Free energy of the spin-½ Heisenberg ferromagnet on the triangular lattice with two types of bond at T = 4

The infinite triangular lattice has a site at each integer (x,y). Sites that differ by (1,0) or (0,1) share a bond of type 1, and those that differ by (1,−1) share a bond of type 2. Each site has Pauli matrices σ = (X, Y, Z), and H is the sum of −σᵢ·σⱼ over bonds of type 1 and −(1/2) σᵢ·σⱼ over bonds of type 2. Bound f = −T ln tr e^(−H/T) per site.

Bounds are rounded outwards (lower ones down, upper ones up). Gaps and their scale Δ come from the printed numbers, and Δ is rounded up.

Cover the lattice with copies of a tile of N sites. The product of their Gibbs states gives Nf ≤ −T ln tr e^(−H_tile/T) + ⟨cut bonds⟩ (Gibbs–Bogoliubov). For a lower bound, put bonds related by H's symmetries in one class, and divide each coupling in the tile by the share of its class that the tiles keep. H is then the mean of that tiling's symmetric images, and as f is concave in H, Nf is at least the scaled tile's free energy.

The tile 1 = (0,0), 2 = (0,1), repeated by (1,0) and (0,2), has these levels.
total spin 0: 3
total spin 1: −1
The trace is 3e^(1/4) + e^(−3/4) ≈ 4.3244, and the cut bonds average zero, so f ≤ −2.9285. It lacks a class of bond, and so gives no lower bound.

The tile 1 = (0,−1), 2 = (−1,0), 3 = (0,0), repeated by (3,0) and (1,1), has these levels.
total spin 1/2: 3/2, 7/2
total spin 3/2: −5/2
The trace is 4e^(5/8) + 2e^(−3/8) + 2e^(−7/8) ≈ 9.6813, so f ≤ −3.0269. Scaling 1–2, 1–3, 2–3 by 3 makes the trace 4e^(15/8) + 2e^(−9/8) + 2e^(−21/8) ≈ 26.877, so f ≥ −4.3884.

The tile 1 = (−1,0), 2 = (0,0), 3 = (−1,1), 4 = (0,1), repeated by (2,0) and (0,2), has these levels.
total spin 0: 3/2, 15/2
total spin 1: −1/2, 3/2, 7/2
total spin 2: −9/2
The trace is 5e^(9/8) + 3e^(1/8) + 4e^(−3/8) + 3e^(−7/8) + e^(−15/8) ≈ 22.954, so f ≤ −3.1334. Scaling 1–2, 1–3, 2–4, 3–4 by 2 and 2–3 by 4 makes the trace 5e^(5/2) + 3e^(1/2) + 7e^(−3/2) + e^(−7/2) ≈ 67.45, so f ≥ −4.2114.

The tile 1 = (0,−1), 2 = (1,−1), 3 = (−1,0), 4 = (0,0), 5 = (1,0), repeated by (5,0) and (2,1), has these levels.
total spin 1/2: the characteristic polynomial has the factor E⁵ − 18E⁴ + 108E³ − 240E² + 112E + 96, and the levels are −0.415, 1.552, 3.460, 5.354, 8.049
total spin 3/2: −1 − √5, 1 − √5, −1 + √5, 1 + √5
total spin 5/2: −6
With them unrounded, the trace is 6e^(3/2) + 4e^(0.81) + 4e^(0.31) + 2e^(0.10) + 4e^(−0.31) + … ≈ 51.25, so f ≤ −3.1493. Scaling 1–2, 1–4, 3–4, 2–5, 4–5 by 2 and 1–3, 2–4 by 5/2 makes the trace 6e^(25/8) + 4e^(1.67) + 4e^(0.60) + 2e^(0.18) + 4e^(−0.72) + … ≈ 171.53, so f ≥ −4.1159.

These are the bounds from the tiles found to keep the most squared coupling, with times that leave out that search.
N | bonds kept | f ≥ | f ≤ | time
2 | 1 of 6 | – | −2.9285 | <0.01 s
3 | 3 of 9 | −4.3884 | −3.0269 | 0.01 s
4 | 5 of 12 | −4.2114 | −3.1334 | 0.01 s
5 | 7 of 15 | −4.1159 | −3.1493 | 0.02 s
6 | 9 of 18 | −4.0545 | −3.1985 | 0.02 s
7 | 12 of 21 | −3.9803 | −3.2209 | 0.03 s
8 | 14 of 24 | −3.9430 | −3.2479 | 0.04 s
9 | 16 of 27 | −3.9214 | −3.2689 | 0.07 s
10 | 19 of 30 | −3.8899 | −3.2775 | 0.1 s
11 | 21 of 33 | −3.8747 | −3.2921 | 0.8 s
12 | 23 of 36 | −3.8651 | −3.3041 | 2 s

Now order the sites by y, then x. Give each a shield, a few earlier sites, and let h be its bonds to earlier sites. By strong subadditivity, f is at least the mean over sites of ⟨h⟩ − T[S(site and shield) − S(shield)]. Each term alone is at least −T ln λmax(R), where R is e^(−h/T) traced over the site.
(0,0) has the earlier neighbours (−1,0), (1,−1), (0,−1), and R has eigenvalues 2.043 (×2), 2.254 (×2), 2.612 (×4). Its shield then grows by (2,−1), (3,−1), (−2,0).
So −4 ln(2.612) gives f ≥ −3.85. The Markov entropy decomposition instead minimizes that mean over density matrices that agree wherever their images under H's symmetries overlap, with shields grown to k sites. Its gap to the best tiling's f ≤ −3.3041 is given relative to Δ = 0.835, the most that the best lower bound lets f lie below −T ln 2.
k | unknown averages | f ≥ | gap/Δ | time
3 | 7 | −3.7356 | 52% | 0.06 s
4 | 25 | −3.6391 | 40% | 0.09 s
5 | 94 | −3.6262 | 39% | 0.5 s
6 | 297 | −3.6073 | 36% | 6 s

These are some uncertified averages in the density matrices that attain those bounds, with a dash where none of them holds the sites.
average | k = 3 | k = 4 | k = 6
⟨XX⟩ on (0,0), (1,0) | 0.242 | 0.231 | 0.220
⟨XX⟩ on (0,0), (1,−1) | 0.238 | 0.202 | 0.183
⟨ZZ⟩ on (0,0), (2,−1) | 0.333 | 0.172 | 0.105
⟨ZZ⟩ on (−1,0), (2,−1) | – | 0.230 | 0.094
⟨ZZ⟩ on (0,−1), (2,−1) | – | 0.247 | 0.104

For comparison, the high-temperature series −T ln 2 − (27/8)T⁻¹ − (7/8)T⁻² + (421/64)T⁻³ is no bound. It is set beside the bounds on f here.
T | k = 5 ≥ | tiles ≤ | series
16 | −11.305 | −11.234 | −11.303
8 | −5.977 | −5.828 | −5.968
4 | −3.627 | −3.304 | −3.568
2 | −2.862 | −2.269 | −2.470
1 | −2.658 | −1.907 | 1.635